Rotational levels of ⁶⁹Ga¹⁶O⁻ up to J = 80

For the ¹Σ⁺ state of ⁶⁹Ga¹⁶O⁻, let ρ = r/(1.726 Å) > 0 be the scaled bond length and z = 1 − 1/ρ. At rotational quantum number J, in cm⁻¹,

H_J = 0.4359(−d²/dρ² + J(J + 1)/ρ²) + V, V = 361500z² − 413000z³ − 270000z⁴ − 249000z⁵ + 9300000z⁶.

The constant B = 0.4359 belongs to the reduced mass 12.982 u. V was fitted to CCSD(T)/def2-TZVPPD energies from 1.52 to 2.05 Å (rms error 3 cm⁻¹ about its unrounded minimum) and made to keep a single well outside that range; the rounded numbers define H_J.

Bound the lowest eigenvalue E(J) for J ≤ 80, and the rotational constant B₀ = 0.4359⟨1/ρ²⟩ of the J = 0 state. All claims are about this model, not about experiment.

Bounds, including the coefficients of linear ones, the range of B₀'s percentage change and any figure marked "at least", are rounded outwards (lower ones down, upper ones up). Gaps and percentages come from the printed numbers.

By Sturm's theorem V ≥ 273790z² for all z < 1. The right side is Kratzer's potential, 273790/ρ² − 547580/ρ + 273790. Its 1/ρ² term joins the centrifugal one, leaving a Coulomb problem at any J. With g = 273790/0.4359 = 628102.776 and n = ½ + √(g + (J + ½)²),

E(J) ≥ 273790·(1 − g/n²).

At J = 0, n = 793.029511 and E ≥ 345.2; at J = 80, n = 797.107197 and E ≥ 3135.7. The curve 273000z², also under V and with its own g = 626290.434, gives a lower bound β on the next level when n is raised by 1.

Trial functions ρ^p exp(−bρ) have rational moments. For J = 0 take p = 908.86 and b = 907, so that (1817.72 − k)⟨zᵏ⁺¹⟩ = (3.72 − 2k)⟨zᵏ⟩ + k⟨zᵏ⁻¹⟩ and ⟨z⟩ = 0.00205, ⟨z²⟩ = 0.000552380, ⟨z³⟩ = 2.17×10⁻⁶, ⟨z⁴⟩ = 9.10×10⁻⁷, ⟨z⁵⟩ = 2.64×10⁻⁹ and ⟨z⁶⟩ = 2.50×10⁻⁹. The kinetic energy is 0.4359·907²/1816.72 = 197.385 and ⟨V⟩ = 199.685 − 0.896 − 0.246 − 0.001 + 0.023. The sum ε, rounded up below, is an upper bound, and with the variance σ² Temple's lower bound is ε − σ²/(β − ε).

J | Kratzer's bound | p | b | ε | σ² | β | Temple's bound
0 | 345.2 | 908.86 | 907 | 395.96 | 172 | 1032 | 395.68
20 | 527.8 | 908.3 | 906 | 578.29 | 172 | 1213.9 | 578.01
40 | 1056.9 | 906.66 | 903 | 1106.89 | 173 | 1741 | 1106.60
60 | 1928.4 | 905.9 | 900 | 1978.65 | 171 | 2609.2 | 1978.37
80 | 3135.7 | 898.9 | 890 | 3188.45 | 177 | 3811.9 | 3188.16

At J = 80 the gap between the bounds, relative to the rotational energy 2792, is 1.9% with Kratzer's curve (200 ms) and 0.010% with Temple's (60 ms, given β). Mixing in the powers ρ^(p−2) to ρ^(p+2) gives [3188.37339, 3188.37354], or 5.4×10⁻⁶% (3 ms, given β, p and b), and with ρ^(p−4) to ρ^(p+4) the gap is 7.2×10⁻⁸% (6 ms). Those nine functions give 395.879002 ≤ E(0) ≤ 395.879003, 578.216475 ≤ E(20) ≤ 578.216476, 1106.809133 ≤ E(40) ≤ 1106.809134, 1978.568775 ≤ E(60) ≤ 1978.568777 and 3188.373520 ≤ E(80) ≤ 3188.373522.

H_J is linear in λ = J(J + 1), so E is a minimum of linear functions and concave in λ. It lies above the chord from λ = 0 to 6480, and below the line given by the J = 0 trial function, whose ⟨1/ρ²⟩ is 1814²/(1817.72·1816.72). For all 81 values of J at once,

395.879 + 0.43094λ ≤ E(J) ≤ 395.96 + 0.434357λ.

At J = 40 (λ = 1640) this reads 1102.6206 ≤ E ≤ 1108.30548. The chord loses 4.2 there, against 50 for Kratzer's curve.

B₀ is the slope at λ = 0, so it lies between the slopes of the chords on either side. The operator is just as well defined for the unphysical λ = ±¼. Thirteen functions give E ≥ 395.770412995 at λ = −¼, E ≤ 395.879002549 at 0 and E ≥ 395.987592036 at ¼, so 0.43435794 ≤ B₀ ≤ 0.43435822. Zero-point motion thus changes the rotational constant of ⁶⁹Ga¹⁶O⁻ by −0.3538% to −0.3537%. Dunham's first-order estimate, with ω = 2√(0.4359·361500) and a₁ = −413000/361500 − 2, is B + 3B²(1 + a₁)/ω = 0.43436174, too high by at least 3.5×10⁻⁶.

Concavity also makes the rigid rotor E(0) + B₀λ an upper bound. Its certified excess, beside the usual centrifugal estimate (0.4359²/361500)λ², is:

J | excess | estimate
20 | [0.09286, 0.09299] | 0.092718
40 | [1.41688, 1.41736] | 1.41369
60 | [7.0602, 7.0614] | 7.0409
80 | [22.1449, 22.1468] | 22.0707

At J = 80 the estimate is too low by at least 0.074.

Gaps and ratios use the printed bounds unless stated. Intermediate decimals and uncertified values are each rounded from full precision.